Rotational levels of ¹³⁹La⁷⁹Br up to J = 80

For the ¹Σ⁺ state of ¹³⁹La⁷⁹Br, let ρ = r/(2.709 Å) > 0 be the scaled bond length and z = 1 − 1/ρ. At rotational quantum number J, in cm⁻¹,

H_J = 0.04564(−d²/dρ² + J(J + 1)/ρ²) + V, V = 302600z² − 377000z³ − 275000z⁴ − 485000z⁵ + 22000000z⁶.

The constant B = 0.04564 belongs to the reduced mass 50.326 u. V was fitted to CCSD(T)/def2-TZVPP energies from 2.47 to 3.04 Å (rms error 0.7 cm⁻¹ about its unrounded minimum) and made to keep a single well outside that range; the rounded numbers define H_J.

Bound the lowest eigenvalue E(J) for J ≤ 80, and the rotational constant B₀ = 0.04564⟨1/ρ²⟩ of the J = 0 state. All claims are about this model, not about experiment.

Bounds, including the coefficients of linear ones, the range of B₀'s percentage change and any figure marked "at least", are rounded outwards (lower ones down, upper ones up). Gaps and percentages come from the printed numbers.

By Sturm's theorem V ≥ 246470(z − 0.00014)² − 0.03 for all z < 1. The right side is Kratzer's potential, 246470/ρ² − 492871/ρ + 246401. Its 1/ρ² term joins the centrifugal one, leaving a Coulomb problem at any J. With g = 246470/0.04564 = 5400306.75 and n = ½ + √(g + (J + ½)²),

E(J) ≥ 246470·0.99986²·(1 − g/n²) − 0.03.

At J = 0, n = 2324.356062 and E ≥ 105.9; at J = 80, n = 2325.749879 and E ≥ 401.0. The curve 247000(z − 0.0004)² − 1, also under V and with its own g = 5411919.37, gives a lower bound β on the next level when n is raised by 1.

Trial functions ρ^p exp(−bρ) have rational moments. For J = 0 take p = 2571.9 and b = 2570, so that (5143.8 − k)⟨zᵏ⁺¹⟩ = (3.8 − 2k)⟨zᵏ⟩ + k⟨zᵏ⁻¹⟩ and ⟨z⟩ = 0.000739, ⟨z²⟩ = 0.000194705, ⟨z³⟩ = 2.798×10⁻⁷, ⟨z⁴⟩ = 1.14×10⁻⁷, ⟨z⁵⟩ = 1.25×10⁻¹⁰ and ⟨z⁶⟩ = 1.10×10⁻¹⁰. The kinetic energy is 0.04564·2570²/5142.8 = 58.6155 and ⟨V⟩ = 58.9178 − 0.1055 − 0.0312 − 0.0001 + 0.0024. The sum ε, rounded up below, is an upper bound, and with the variance σ² Temple's lower bound is ε − σ²/(β − ε).

J | Kratzer's bound | p | b | ε | σ² | β | Temple's bound
0 | 105.9 | 2571.9 | 2570 | 117.399 | 6.33 | 316.9 | 117.367
20 | 125.1 | 2572.1 | 2570 | 136.542 | 6.30 | 336 | 136.509
40 | 180.7 | 2572.6 | 2570 | 192.132 | 6.29 | 391.5 | 192.100
60 | 272.7 | 2573.36 | 2570 | 284.131 | 6.28 | 483.4 | 284.098
80 | 401.0 | 2569.45 | 2565 | 412.470 | 6.31 | 611.5 | 412.437

At J = 80 the gap between the bounds, relative to the rotational energy 295.1, is 3.9% with Kratzer's curve (200 ms) and 0.011% with Temple's (80 ms, given β). Mixing in the powers ρ^(p−2) to ρ^(p+2) gives [412.460151, 412.460158], or 2.4×10⁻⁶% (5 ms, given β, p and b), and with ρ^(p−4) to ρ^(p+4) the gap is 3.4×10⁻⁷% (9 ms). Those nine functions give 117.389933 ≤ E(0) ≤ 117.389934, 136.532400 ≤ E(20) ≤ 136.532401, 192.122920 ≤ E(40) ≤ 192.122921, 284.121125 ≤ E(60) ≤ 284.121126 and 412.460157 ≤ E(80) ≤ 412.460158.

H_J is linear in λ = J(J + 1), so E is a minimum of linear functions and concave in λ. It lies above the chord from λ = 0 to 6480, and below the line given by the J = 0 trial function, whose ⟨1/ρ²⟩ is 5140²/(5143.8·5142.8). For all 81 values of J at once,

117.389 + 0.0455355λ ≤ E(J) ≤ 117.399 + 0.0455815λ.

At J = 40 (λ = 1640) this reads 192.06722 ≤ E ≤ 192.15266. The chord loses 0.056 there, against 11 for Kratzer's curve.

B₀ is the slope at λ = 0, so it lies between the slopes of the chords on either side. The operator is just as well defined for the unphysical λ = ±¼. Thirteen functions give E ≥ 117.37853822713 at λ = −¼, E ≤ 117.38993327705 at 0 and E ≥ 117.40132832609 at ¼, so 0.0455801961 ≤ B₀ ≤ 0.0455801997. Zero-point motion thus changes the rotational constant of ¹³⁹La⁷⁹Br by −0.1311% to −0.1310%. Dunham's first-order estimate, with ω = 2√(0.04564·302600) and a₁ = −377000/302600 − 2, is B + 3B²(1 + a₁)/ω = 0.0455802883, too high by at least 8.8×10⁻⁸.

Concavity also makes the rigid rotor E(0) + B₀λ an upper bound. Its certified excess, beside the usual centrifugal estimate (0.04564²/302600)λ², is:

J | excess | estimate
20 | [0.0012143, 0.0012179] | 0.0012142858
40 | [0.0185336, 0.0185416] | 0.0185144
60 | [0.092324, 0.092340] | 0.092211
80 | [0.289445, 0.289472] | 0.289050

At J = 80 the estimate is too low by at least 0.00039.

Gaps and ratios use the printed bounds unless stated. Intermediate decimals and uncertified values are each rounded from full precision.